Proving the ground-state spin of a seven-site cluster with 11 bonds as a hopping varies

The seven sites have one orbital each, and the 11 bonds are 1–2–…–7, 1–7, 2–6, 2–7, 3–7 and 4–6. The Hamiltonian is H = −t Σ hᵢⱼ + U Σ nᵢ↑nᵢ↓ + V Σ (nᵢ − 1)(nⱼ − 1), where hᵢⱼ = Σσ (c†ᵢσ cⱼσ + h.c.) hops along a bond. Here t = 1, U = 8 and V = 2 on the bonds, so energies are in units of t.

Let H(λ) be this Hamiltonian with the hopping on 1–2 multiplied by λ. E(S) is the finite model's lowest energy with six electrons and total spin S. Which spin is lowest at each point of 1.2 ≤ λ ≤ 2.4?

Lower bounds are rounded down, intervals where the spin is proved are rounded inwards, and those that contain a crossing outwards. Percentages come from the printed intervals.

Values on a grid prove nothing in between, but each E is a minimum of functions linear in λ, and so is concave. It therefore lies above the chord through any two lower bounds, between their points, and below the straight line ⟨H(λ)⟩ of any one trial state, whose slope is that state's hopping energy on the scaled bonds per unit λ. The lower bounds below come from verified Cholesky factorizations (the numbers of multiplets are 490 for S = 0 and 588 for S = 1; 1.4 s in all), and the lines from the lowest state at each point, rounded upwards.

λ | E(0) ≥ | line above E(0) | E(1) ≥ | line above E(1) | other spins ≥
1.2 | −5.6891 | −4.702 − 0.8224λ | −5.7672 | −4.9307 − 0.697λ | −4.5720
1.6 | −6.1123 | −4.137 − 1.2345λ | −6.1391 | −4.323 − 1.135λ | −4.9082
1.8 | −6.3714 | −3.941 − 1.3501λ | −6.3813 | −4.0793 − 1.2788λ | −5.1237
1.95 | −6.5791 | −3.8151 − 1.4174λ | −6.5794 | −3.9284 − 1.3594λ | −5.3008
2 | −6.6505 | −3.7763 − 1.437λ | −6.6480 | −3.883 − 1.3824λ | −5.3624
2.15 | −6.8701 | −3.6679 − 1.4893λ | −6.8600 | −3.7585 − 1.4425λ | −5.5536
2.4 | −7.2516 | −3.5083 − 1.5596λ | −7.2309 | −3.5801 − 1.5211λ | −5.8911

The lines above E(1) from λ = 1.2 and 1.6 meet at λ ≈ 1.3874, at a height of −5.8977. The nearest rival chord, under E(0), is at −5.8874 there and clears both ends too, so S = 1 on that whole interval. Between λ = 1.6 and 1.2, the chord under E(0) minus the line −4.323 − 1.135λ above E(1) goes from 0.0267 to −0.0041, which gives S = 1 from 1.6 down to 1.254. The points were chosen one at a time, each near the middle of a long stretch that was still open. Using every interval's chords and the lines from its two ends, they decide this much:

point added | proved | share of the range left open
1.2 and 2.4 | S = 1 on (1.2, 1.32); S = 0 on (2.34, 2.4) | 85%
2 | S = 1 on (1.2, 1.35); S = 0 on (2, 2.11) and (2.21, 2.4) | 63%
1.6 | S = 1 on (1.2, 1.72); S = 0 on (1.99, 2.11) and (2.21, 2.4) | 31%
1.8 | S = 1 on (1.2, 1.88); S = 0 on (1.98, 2.11) and (2.21, 2.4) | 17%
1.95 | S = 1 on (1.2, 1.95); S = 0 on (1.96, 2.11) and (2.21, 2.4) | 9.2%
2.15 | S = 1 on (1.2, 1.9518); S = 0 on (1.9582, 2.4) | 0.53%

The triplet and the singlet cross somewhere in 1.9518 ≤ λ ≤ 1.9582. At λ = 1.95 their lines' slopes are −1.3594 and −1.4174, so raising λ favours the singlet.